Where Temple's bound loses for ¹A′, ³A′ and ³A″ in He₂H³⁺ (isosceles triangle with apex angle 30°, R = 1.25 bohr)

Two electrons move in the continuum around fixed nuclei: He(1) and H are each a distance R from He(2), at an angle of 30°, where R = 1.25. In atomic units Ĥ = h₁ + h₂ + 1/r₁₂, with h = −∇²/2 − 2/r_He(1) − 2/r_He(2) − 1/r_H. Energies omit the nuclear repulsion, 2/0.647 + 2/1.25 + 4/1.25 ≈ 7.891. The point group is Cs, with He(1) at (0.55, 0, 0), He(2) at (−0.67, −0.29, 0) and H at (0.24, 0.57, 0). In each of the sectors ¹A′ (totally symmetric), ³A′ and ³A″ (transforming like z), the levels are E₀ ≤ E₁ ≤ …, with each multiplet counted once. How is a trial function's residual spread over kinetic energy, and what does weighting it gain?

Bounds are rounded outwards (lower ones and ρ down, upper ones up), and gaps and percentages come from the printed numbers. Gaps, w and w·m are rounded up, and shares of ‖r‖² down.

Certified lower bounds on the levels of h include −5.280 (1a′), −3.768 (2a′), −2.578 (3a′), −2.361 (1a″), −1.934 (4a′), −1.404 (2a″) and −1.283 (3a″). Their sums bound the levels of Ĥ, as the repulsion is positive. Bazley's projection, 1/r₁₂ ≥ (Q r₁₂ Q)⁻¹ with Q spanned by the pairs of 37 orbitals, restores part of it:

sector | some low configurations without repulsion | Bazley's E₀ ≥ | Bazley's E₁ ≥
¹A′ | (1a′)² −10.560, 1a′ 2a′ −9.048, 1a′ 3a′ −7.858 | −9.416 | −7.906
³A′ | 1a′ 2a′ −9.048, 1a′ 3a′ −7.858, 1a′ 4a′ −7.214 | −8.309 | −7.153
³A″ | 1a′ 1a″ −7.641, 1a′ 2a″ −6.684, 1a′ 3a″ −6.563 | −6.974 | −6.210

For a normalized ψ of K symmetrized correlated Gaussians, λ = ⟨Ĥ⟩ is an upper bound and r = (Ĥ − λ)ψ is the residual. If λ < ρ ≤ E₁, then (Ĥ − E₀)(Ĥ − ρ) ≥ 0, which gives Temple's E₀ ≥ λ − ‖r‖²/(ρ − λ). Even with half its kinetic energy, h is certified to stay above −7.5. So with T the electrons' kinetic energy and any s > 0, Ĥ + c ≥ (T + s)/2 for c = 15 + s/2. Dividing the product by Ĥ + c discounts the residual's short wavelengths, and gives the weighted bound E₀ ≥ λ − μ(ρ + c)/(ρ − λ) for a certified μ ≥ 2⟨r|(T + s)⁻¹|r⟩. Both norms are rounded up far enough to cover the rounding of λ.

Both norms come from m(t) = ⟨r|exp(−tT)|r⟩, in which kinetic energies above about 1/t are damped: ‖r‖² = m(0), and μ must be at least 2∫exp(−st)m(t)dt over t > 0. That integrand is convex, so trapezoids overestimate it, and any μ ≥ Σ w·m will do. The weight w is exp(−st) times the lengths of the intervals beside t, with 2/s for the unbounded one. Each sector's first table has m for several bases, and that sum for the largest, all rounded up. Its second compares some smaller bases' gaps with their error, estimated by the height δ of their λ above the best one.

¹A′ has ρ = −7.906, s = 2 and c = 16:

t | m, K = 16 | m, K = 64 | m, K = 256 | w | w·m
0 | 4.30 | 0.970 | 0.163 | 5.00×10⁻⁶ | 8.15×10⁻⁷
5×10⁻⁶ | not computed | not computed | 0.0127 | 2.00×10⁻⁵ | 2.54×10⁻⁷
2×10⁻⁵ | not computed | not computed | 0.00456 | 9.50×10⁻⁵ | 4.34×10⁻⁷
0.0001 | not computed | 0.137 | 0.00147 | 0.000480 | 7.06×10⁻⁷
0.0005 | 1.46 | 0.0481 | 0.000533 | 0.00190 | 1.02×10⁻⁶
0.002 | 0.596 | 0.0174 | 0.000214 | 0.00947 | 2.03×10⁻⁶
0.01 | 0.181 | 0.00481 | 6.26×10⁻⁵ | 0.0471 | 2.95×10⁻⁶
0.05 | 0.0361 | 0.000937 | 1.11×10⁻⁵ | 0.172 | 1.91×10⁻⁶
0.2 | 0.00509 | 0.000118 | 1.28×10⁻⁶ | 0.637 | 8.16×10⁻⁷
1 | 0.000241 | 6.98×10⁻⁶ | 5.84×10⁻⁸ | 0.244 | 1.43×10⁻⁸

The sum is at most 1.10×10⁻⁵. With μ = 1.10×10⁻⁵ and λ = −9.3470457 the gap is 1.10×10⁻⁵·8.094/1.4410457 ≤ 0.0000618, against Temple's 0.163/1.4410457 ≤ 0.114. So E₀ ∈ [−9.3471075, −9.3470457].

K | λ | δ | ‖r‖² | μ | Temple gap/δ | weighted gap/δ
4 | −9.223 | 0.124 | 9.23 | 0.261 | 57 | 13
8 | −9.305 | 0.0420 | 6.37 | 0.0979 | 108 | 13
16 | −9.335 | 0.0120 | 4.30 | 0.0287 | 251 | 14
32 | −9.3446 | 0.00245 | 2.50 | 0.00617 | 709 | 14
64 | −9.34673 | 0.000316 | 0.970 | 0.000884 | 2131 | 16

³A′ has ρ = −7.153, s = 2 and c = 16:

t | m, K = 16 | m, K = 64 | m, K = 256 | w | w·m
0 | 4.07 | 0.957 | 0.171 | 5.00×10⁻⁶ | 8.55×10⁻⁷
5×10⁻⁶ | not computed | not computed | 0.0117 | 2.00×10⁻⁵ | 2.34×10⁻⁷
2×10⁻⁵ | not computed | not computed | 0.00470 | 9.50×10⁻⁵ | 4.47×10⁻⁷
0.0001 | not computed | 0.117 | 0.00157 | 0.000480 | 7.54×10⁻⁷
0.0005 | 1.08 | 0.0429 | 0.000559 | 0.00190 | 1.07×10⁻⁶
0.002 | 0.463 | 0.0145 | 0.000235 | 0.00947 | 2.23×10⁻⁶
0.01 | 0.168 | 0.00393 | 7.19×10⁻⁵ | 0.0471 | 3.39×10⁻⁶
0.05 | 0.0332 | 0.000691 | 1.32×10⁻⁵ | 0.172 | 2.28×10⁻⁶
0.2 | 0.00426 | 8.76×10⁻⁵ | 1.73×10⁻⁶ | 0.637 | 1.11×10⁻⁶
1 | 0.000188 | 5.16×10⁻⁶ | 9.20×10⁻⁸ | 0.244 | 2.25×10⁻⁸

The sum is at most 1.24×10⁻⁵. With μ = 1.24×10⁻⁵ and λ = −8.2832298 the gap is 1.24×10⁻⁵·8.847/1.1302298 ≤ 0.0000971, against Temple's 0.171/1.1302298 ≤ 0.152. So E₀ ∈ [−8.2833269, −8.2832298].

K | λ | δ | ‖r‖² | μ | Temple gap/δ | weighted gap/δ
4 | −8.146 | 0.137 | 11.4 | 0.273 | 84 | 18
8 | −8.241 | 0.0422 | 7.12 | 0.0846 | 155 | 16
16 | −8.272 | 0.0112 | 4.07 | 0.0249 | 325 | 18
32 | −8.2812 | 0.00203 | 2.38 | 0.00498 | 1039 | 19
64 | −8.28296 | 0.000270 | 0.957 | 0.000733 | 3137 | 21

³A″ has ρ = −6.21, s = 5 and c = 17.5:

t | m, K = 16 | m, K = 64 | m, K = 256 | w | w·m
0 | 1.80 | 0.642 | 0.118 | 2.00×10⁻⁵ | 2.36×10⁻⁶
2×10⁻⁵ | not computed | not computed | 0.00724 | 0.000100 | 7.24×10⁻⁷
0.0001 | not computed | 0.102 | 0.00307 | 0.000480 | 1.48×10⁻⁶
0.0005 | 0.532 | 0.0309 | 0.00135 | 0.00190 | 2.57×10⁻⁶
0.002 | 0.242 | 0.0115 | 0.000649 | 0.00941 | 6.11×10⁻⁶
0.01 | 0.0801 | 0.00365 | 0.000229 | 0.0457 | 1.05×10⁻⁵
0.05 | 0.0242 | 0.000761 | 4.98×10⁻⁵ | 0.148 | 7.38×10⁻⁶
0.2 | 0.00416 | 0.000109 | 6.51×10⁻⁶ | 0.203 | 1.33×10⁻⁶

The sum is at most 3.25×10⁻⁵. With μ = 3.25×10⁻⁵ and λ = −6.953935 the gap is 3.25×10⁻⁵·11.29/0.743935 ≤ 0.000494, against Temple's 0.118/0.743935 ≤ 0.159. So E₀ ∈ [−6.954429, −6.953935].

K | λ | δ | ‖r‖² | μ | Temple gap/δ | weighted gap/δ
1 | −6.548 | 0.406 | 5.92 | 0.453 | 43 | 37
2 | −6.731 | 0.223 | 5.80 | 0.248 | 50 | 24
4 | −6.869 | 0.0849 | 4.87 | 0.129 | 87 | 26
8 | −6.927 | 0.0269 | 3.17 | 0.0391 | 164 | 23
32 | −6.9526 | 0.00134 | 1.11 | 0.00241 | 1115 | 27

At most 2.72 m(t) of ‖r‖² can lie at kinetic energies T < 1/t, so the rest lies higher. That share is shown for the largest basis, using a lower bound on its ‖r‖². The table also gives the factors by which the error and the two norms fall as K grows, and the enclosure's width relative to the ionization energy (the ion's ground energy, from a separate trial function, less this level's upper bound: −5.273 + 9.347 = 4.074 for ¹A′, −5.273 + 8.283 = 3.010 for ³A′, −5.273 + 6.953 = 1.680 for ³A″).

sector | share of ‖r‖² | K | δ falls by | μ by | ‖r‖² by | width | seconds for the largest basis
¹A′ | 1 − 2.72·0.0127/0.161 ≥ 78% at T > 200000 | 16 → 64 | 38 | 32 | 4.4 | 0.0015% | 49
³A′ | 1 − 2.72·0.0117/0.170 ≥ 81% at T > 200000 | 16 → 64 | 41 | 34 | 4.3 | 0.0032% | 43
³A″ | 1 − 2.72·0.00724/0.117 ≥ 83% at T > 50000 | 4 → 32 | 63 | 54 | 4.4 | 0.029% | 63